A sum of squares for an Ising–XXZ model on a square

Each site has a spin ½ with Pauli matrices X, Y, Z, and a string is a product of these. Enclose the lowest eigenvalue E₀ of
  (a) H = −Z₁Z₂ − Z₁Z₄ − Z₂Z₃ − Z₃Z₄ + 3X₁X₄ + 3Y₁Y₄ + 3X₂X₃ + 3Y₂Y₃
  (b) H = 3Z₁Z₂ + 3Z₁Z₄ + 3Z₂Z₃ + 3Z₃Z₄ + 2X₁X₂ + 2Y₁Y₂ + 2X₃X₄ + 2Y₃Y₄

Bounds are rounded outwards (lower ones down, upper ones up). Percentages come from the rounded numbers as printed.

(a) Giving each term its own lowest eigenvalue, E₀ ≥ −16. The aim is to write the energy as a constant plus squares A†A, whose means cannot be negative. H is unchanged by the site permutations (1 2)(3 4) and (1 3)(2 4). Average the ground state over the group that these generate, and write ≃ between operators that then have equal means. Then H ≃ −2Z₁Z₂ − 2Z₁Z₄ + 6X₁X₄ + 6Y₁Y₄. In A†A, two strings with real coefficients leave a cross term only if they commute, and a relative factor i reverses that. Take
  A₁ = 6 − Z₁Z₂ + 3X₁X₄ + 3Y₁Y₄
    A₁² = 55 − 12Z₁Z₂ + 36X₁X₄ + 36Y₁Y₄ − 18Z₁Z₄
Let W = A₁², and compare it with the energy term by term:
operator | coefficient in W | in 6H
Z₁Z₂ | −12 | −12
Z₁Z₄ | −18 | −12
X₁X₄ | 36 | 36
Y₁Y₄ | 36 | 36
1 | 55 | 0
So 6H ≃ W − 55 + 6Z₁Z₄. As ⟨W⟩ ≥ 0 and no string's mean exceeds 1 in size, E₀ ≥ (−55 − 6)/6 = −61/6 ≥ −10.1667.

For an upper bound, start from the state with X₂X₃ = Y₂Y₃ = X₁X₄ = Y₁Y₄ = −1. With c = cos θ and s = sin θ, U = exp(iθG/2) has U†PU = cP + i·sPG if P anticommutes with G. Apply U for
  G = Y₁Z₃X₄, c₁ = 40/41, s₁ = 9/41
Only products of the fixed strings have nonzero means in the starting state, so ⟨Z₁Z₂⟩ = ⟨Z₃Z₄⟩ = s₁ = 9/41, ⟨Z₁Z₄⟩ = ⟨Z₂Z₃⟩ = −1, ⟨X₁X₄⟩ = ⟨Y₁Y₄⟩ = ⟨X₂X₃⟩ = ⟨Y₂Y₃⟩ = −c₁ = −40/41. This gives ⟨H⟩ = −9/41 + 1 + 1 − 9/41 + 3·(−40/41) + 3·(−40/41) + 3·(−40/41) + 3·(−40/41) = −416/41 ≤ −10.1463.

Hence −10.1667 ≤ E₀ ≤ −10.1463, a gap of 0.20% of the trial energy's depth below the spectrum's mean (at 0). Numerically (uncertified) E₀ ≈ −10.1655, so the upper bound has 94% of the slack.

(b) Term by term, E₀ ≥ −20. Average as before. Then H ≃ 6Z₁Z₂ + 6Z₁Z₄ + 4X₁X₂ + 4Y₁Y₂. Take
  A₁ = 3Z₁Z₂ − 2iY₁X₂Z₄ + 2iZ₂X₃Y₄ + 5Z₂Z₄
    A₁†A₁ = 42 + 30Z₁Z₄ + 8Y₁Y₂X₃X₄ + 20Y₁Y₂ + 20X₃X₄ ≃ 42 + 30Z₁Z₄ + 8Y₁Y₂X₃X₄ + 20Y₁Y₂ + 20X₁X₂
Let W = A₁†A₁:
operator | in W | in 5H
Z₁Z₂ | 0 | 30
Z₁Z₄ | 30 | 30
X₁X₂ | 20 | 20
Y₁Y₂ | 20 | 20
Y₁Y₂X₃X₄ | 8 | 0
1 | 42 | 0
So 5H ≃ W − 42 + 30Z₁Z₂ − 8Y₁Y₂X₃X₄. Thus E₀ ≥ (−42 − 30 − 8)/5 = −16.

For an upper bound, take these blocks side by side (unnormalized, with Z = 1 on ↑):
  2|↑↓⟩ − 5|↓↑⟩ on sites 1 and 2, with ⟨Z₁⟩ = −21/29, ⟨Z₂⟩ = 21/29, ⟨X₁X₂⟩ = ⟨Y₁Y₂⟩ = −20/29, ⟨Z₁Z₂⟩ = −1
  2|↑↓⟩ − 5|↓↑⟩ on sites 3 and 4, with ⟨Z₃⟩ = −21/29, ⟨Z₄⟩ = 21/29, ⟨X₃X₄⟩ = ⟨Y₃Y₄⟩ = −20/29, ⟨Z₃Z₄⟩ = −1
A term's mean is the product of its parts' means in the blocks. This gives ⟨H⟩ = 3·(−1) + 3·(−21/29)·(21/29) + 3·(21/29)·(−21/29) + 3·(−1) + 2·(−20/29) + 2·(−20/29) + 2·(−20/29) + 2·(−20/29) ≤ −14.6634.

Hence −16 ≤ E₀ ≤ −14.6634, a gap of 9.1% of the trial energy's depth below the spectrum's mean (at 0). Numerically E₀ ≈ −16.0000, so the upper bound has all of the slack.